Replacing the long-range repulsion in an acyclic C₁₂H₁₄ non-Kekulé diradical by a short-range lower bound

The molecule is C₁₂H₁₄, with the SMILES [CH2]C=CC(C=C)=CC=CC([CH2])=C. Its 12 carbons, numbered in that order, have one π orbital each, and the 11 bonds are 1–2–3–4–5–6, 7–8–9–10–11, 4–7 and 10–12. The Hamiltonian is H = −t Σ hᵢⱼ + U Σ nᵢ↑nᵢ↓ + Σ Vᵢⱼ(nᵢ − 1)(nⱼ − 1), where hᵢⱼ = Σσ (c†ᵢσ cⱼσ + h.c.) hops along a bond. Here t = 2.4 eV and U = 11.26 eV. The geometry is idealized as flat, with bonds of 1.4 Å and 120° angles; 1–2–3–4, 2–3–4–5, 7–4–5–6, 3–4–7–8, 4–7–8–9, 7–8–9–10 and 8–9–10–12 are trans. The last sum has each pair of atoms once. At r Å apart, Vᵢⱼ is Ohno's form U/√(1 + (Ur/14.4)²) rounded to 0.01 eV, which at the shortest distances gives 7.59 eV at 1.40 Å, 5.25 eV at 2.425 Å and 4.68 eV at 2.80 Å.

E₀ is the lowest energy of this finite Pariser–Parr–Pople model with 12 π electrons. How much of the repulsion can a short-range model keep, while staying below it as an operator?

Bounds are rounded outwards (lower ones down, upper ones up), and the uniform repulsion W is rounded down. Errors come from the printed numbers.

Up to one-body terms the repulsion is ½Σᵢⱼ Vᵢⱼnᵢnⱼ, with Vᵢᵢ = U. Some of its rows are:
atom 1: 11.26, 7.59, 5.25, 3.67, 2.87, 2.77, 3.28, 2.51, 2.20, 1.82, 1.69, 1.63
atom 2: 7.59, 11.26, 7.59, 5.25, 3.67, 3.28, 4.68, 3.28, 2.77, 2.20, 2.02, 1.92
atom 3: 5.25, 7.59, 11.26, 7.59, 5.25, 4.68, 5.25, 3.67, 2.87, 2.31, 2.20, 1.95
atom 4: 3.67, 5.25, 7.59, 11.26, 7.59, 5.25, 7.59, 5.25, 3.67, 2.87, 2.77, 2.31
atom 5: 2.87, 3.67, 5.25, 7.59, 11.26, 7.59, 5.25, 4.68, 3.28, 2.77, 2.87, 2.20
atom 6: 2.77, 3.28, 4.68, 5.25, 7.59, 11.26, 3.67, 3.28, 2.51, 2.20, 2.31, 1.82

Put xᵢ = nᵢ − 1, so that Σxᵢ = 0; all eigenvalues below are on such neutral vectors. If V − W is positive semidefinite on them, dropping ½x·(V − W)x can only lower the energy. This is Onsager's argument, and it leaves the repulsion W and a one-body potential. The simpler model's ground state, tried in the full H, also gives an upper bound. A uniform on-site W can be as large as V's least eigenvalue, 1.859 eV, whose charge pattern is (0.06, −0.23, 0.38, −0.62, 0.37, −0.17, 0.40, −0.27, 0.12, −0.08, 0.04, 0.01). With W = 1.85 eV, the dropped term's mean in H's numerical ground state is spread over V's eigenvectors as follows.

eigenvalue v | ⟨x²⟩ along it | ½(v − 1.85)⟨x²⟩
1.859 | 0.6814 | 0.003
2.143 | 0.6029 | 0.088
2.835 | 0.5526 | 0.272
3.034 | 0.5416 | 0.321
3.808 | 0.5104 | 0.500
4.889 | 0.3463 | 0.526
5.989 | 0.2365 | 0.489
6.802 | 0.2163 | 0.536
10.725 | 0.1077 | 0.478
13.607 | 0.0801 | 0.471
22.865 | 0.0377 | 0.396

A small semidefinite program then chooses, for each of three ranges, a W that is positive semidefinite on neutral vectors and makes that mean nearly least, and V − W ⪰ 0 is checked exactly after rounding. The longest-ranged W is not shown. The table has each entry where some W isn't 0.

atom or pair | V | W on-site | W up to one bond
1 | 11.26 | 5.56 | 6.58
2 | 11.26 | 0.42 | 4.53
3 | 11.26 | 3.25 | 3.99
4 | 11.26 | 0.04 | 3.52
5 | 11.26 | 2.18 | 4.07
6 | 11.26 | 3.56 | 5.67
7 | 11.26 | 3.27 | 3.91
8 | 11.26 | 0.89 | 3.21
9 | 11.26 | 3.34 | 4.37
10 | 11.26 | 0.53 | 4.89
11 | 11.26 | 5.05 | 6.18
12 | 11.26 | 5.63 | 4.60
1–2 | 7.59 | 0 | 2.22
2–3 | 7.59 | 0 | 0.91
3–4 | 7.59 | 0 | 1.13
4–5 | 7.59 | 0 | 0.88
4–7 | 7.59 | 0 | 0.95
5–6 | 7.59 | 0 | 1.49
7–8 | 7.59 | 0 | 0.83
8–9 | 7.59 | 0 | 0.92
9–10 | 7.59 | 0 | 1.57
10–11 | 7.59 | 0 | 1.97
10–12 | 7.59 | 0 | 1.65

Each interacting model's energy is certified by Barta's inequality in Lieb's cone of spin-reflection-positive states, in about 9.3 s. The best determinant found, with Sᶻ = 1, gives −21.960 eV, which is 1.370 eV above the last row's upper bound. Errors are measured from that bound, as shares of this correlation energy.

W | largest eigenvalue of V − W | dropped term's mean in H's state | Σ⟨nᵢ↑nᵢ↓⟩ in the simpler model | E₀ ≥ | E₀ ≤ | lower bound's error
none (Hartree) | 22.87 | 7.700 | degenerate | −33.079 | – | 712%
uniform on-site | 21.02 | 4.080 | 2.43 | −28.244 | −22.201 | 359%
on-site | 20.17 | 2.858 | 2.23 | −26.730 | −22.579 | 248%
up to one bond | 15.53 | 1.373 | 2.11 | −24.873 | −23.114 | 113%
up to two bonds | 8.81 | 0.804 | 2.04 | −24.189 | −23.269 | 63%
all of V | 0.00 | 0.000 | 1.96 | −23.331 | −23.330 | –

Cutting V off in the fluctuations x, while keeping the one-body potential, isn't safe. Taking U alone or U and the bonds' Vᵢⱼ as W leaves least eigenvalues of −9.40 and −10.21 eV in V − W, and gives energies of about −13.415 and −25.789 eV, the first of which is above E₀.